Diamagnetism and the Landau bound combined

(a) A particle in the plane has H = Π² + V, where Π = p − A and ħ = 2m = 1. The field curl A is B = 4, and V = 2r² + r. Enclose its lowest energy E₀ over all angular momenta.
(b) As in (a), with B = 6.
(c) As in (a), with B = 8.

Bounds are rounded outwards (lower ones down, upper ones up). Gaps and percentages come from the rounded numbers as printed.

(a) As [Π₁, Π₂] = iB, Π² − B is a square. By the diamagnetic inequality also Π² ≥ div W − W² for any radial field W, with div W = W′ + W/r. Mixing them in shares θ and 1 − θ gives H ≥ U = V + θB + (1 − θ)(div W − W²).

θ = 1 has U = 2r² + r + 4, and so E₀ ≥ 4.

θ = 0 with W = 4r/3 + 1/6 has
  U = 2r² + r + (−16r²/9 − 4r/9 + 95/36 + 1/(6r)) = 2r²/9 + 5r/9 + 95/36 + 1/(6r)
  r(U − 13/4) = 2r³/9 + 5r²/9 − 11r/18 + 1/6 = (r − 1/2)²(2r/9 + 2/3) + r²/9 ≥ 0
so E₀ ≥ 13/4 = 3.25.

θ = 3/4 with W = 8r/3 + 1/3 has
  U = 2r² + r + (3/4)·4 + (1/4)(−64r²/9 − 16r/9 + 47/9 + 1/(3r)) = 2r²/9 + 5r/9 + 155/36 + 1/(12r)
  r(U − 19/4) = 2r³/9 + 5r²/9 − 4r/9 + 1/12 = (r − 1/3)²(2r/9 + 19/27) + 5/972 ≥ 0
so E₀ ≥ 19/4 = 4.75.

Upper bound. Take A azimuthal, of size 2r. Radial states see the potential 6r² + r. The state ψ = e^(−a²r²/2) has ⟨rⁿ⁺²⟩/⟨rⁿ⟩ = (n + 2)/(2a²) and ⟨r⟩ = √π/(2a), and kinetic energy a². So ⟨H⟩ = a² + 6/a² + √π/(2a), which has a minimum near a = 1.61, and a = 5/3 gives E₀ ≤ 25/9 + 54/25 + 3√π/10 < 5.47.

So 4.75 ≤ E₀ ≤ 5.47, a gap of 17% of ⟨Π²⟩ (4.13). Numerically (uncertified) E₀ ≈ 5.457. On the same scale the lower bounds 4.00, 3.25 and 4.75 miss it by 35%, 53% and 17%, and the upper by 0.31%.

(b) θ = 1 has U = 2r² + r + 6, and so E₀ ≥ 6.

θ = 0 with W = 4r/3 + 1/6 has
  U = 2r² + r + (−16r²/9 − 4r/9 + 95/36 + 1/(6r)) = 2r²/9 + 5r/9 + 95/36 + 1/(6r)
  r(U − 13/4) = 2r³/9 + 5r²/9 − 11r/18 + 1/6 = (r − 1/2)²(2r/9 + 2/3) + r²/9 ≥ 0
so E₀ ≥ 13/4 = 3.25.

θ = 9/10 with W = 13r/3 + 2/3 has
  U = 2r² + r + (9/10)·6 + (1/10)(−169r²/9 − 52r/9 + 74/9 + 2/(3r)) = 11r²/90 + 19r/45 + 56/9 + 1/(15r)
  r(U − 589/90) = 11r³/90 + 19r²/45 − 29r/90 + 1/15 = (r − 1/3)²(11r/90 + 68/135) + 13/1215 ≥ 0
so E₀ ≥ 589/90 > 6.544.

Upper bound. Take A azimuthal, of size 3r. Radial states see the potential 11r² + r. The state ψ = e^(−a²r²/2) has ⟨rⁿ⁺²⟩/⟨rⁿ⟩ = (n + 2)/(2a²) and ⟨r⟩ = √π/(2a), and kinetic energy a². So ⟨H⟩ = a² + 11/a² + √π/(2a), which has a minimum near a = 1.85, and a = 9/5 gives E₀ ≤ 81/25 + 275/81 + 5√π/18 < 7.128.

So 6.544 ≤ E₀ ≤ 7.128, a gap of 9.6% of ⟨Π²⟩ (6.06). Numerically (uncertified) E₀ ≈ 7.1153. On the same scale the lower bounds 6.000, 3.250 and 6.544 miss it by 18%, 64% and 9.4%, and the upper by 0.21%.

(c) θ = 1 has U = 2r² + r + 8, and so E₀ ≥ 8.

θ = 0 with W = r + 1/2 has
  U = 2r² + r + (−r² − r + 7/4 + 1/(2r)) = r² + 7/4 + 1/(2r)
  r(U − 17/6) = r³ − 13r/12 + 1/2 = r(r − 1/2)² + (r − 2/3)² + 1/18 ≥ 0
so E₀ ≥ 17/6 > 2.833.

θ = 9/10 with W = 13r/3 + 2/3 has
  U = 2r² + r + (9/10)·8 + (1/10)(−169r²/9 − 52r/9 + 74/9 + 2/(3r)) = 11r²/90 + 19r/45 + 361/45 + 1/(15r)
  r(U − 25/3) = 11r³/90 + 19r²/45 − 14r/45 + 1/15 = (49/135)(r − 3/7)² + 11r³/90 + 8r²/135 ≥ 0
so E₀ ≥ 25/3 > 8.333.

Upper bound. Take A azimuthal, of size 4r. Radial states see the potential 18r² + r. The state ψ = e^(−a²r²/2) has ⟨rⁿ⁺²⟩/⟨rⁿ⟩ = (n + 2)/(2a²) and ⟨r⟩ = √π/(2a), and kinetic energy a². So ⟨H⟩ = a² + 18/a² + √π/(2a), which has a minimum near a = 2.09, and a = 17/8 gives E₀ ≤ 289/64 + 1152/289 + 4√π/17 < 8.919.

So 8.333 ≤ E₀ ≤ 8.919, a gap of 7.3% of ⟨Π²⟩ (8.03). Numerically (uncertified) E₀ ≈ 8.9127. On the same scale the lower bounds 8.000, 2.833 and 8.333 miss it by 11%, 76% and 7.2%, and the upper by 0.078%.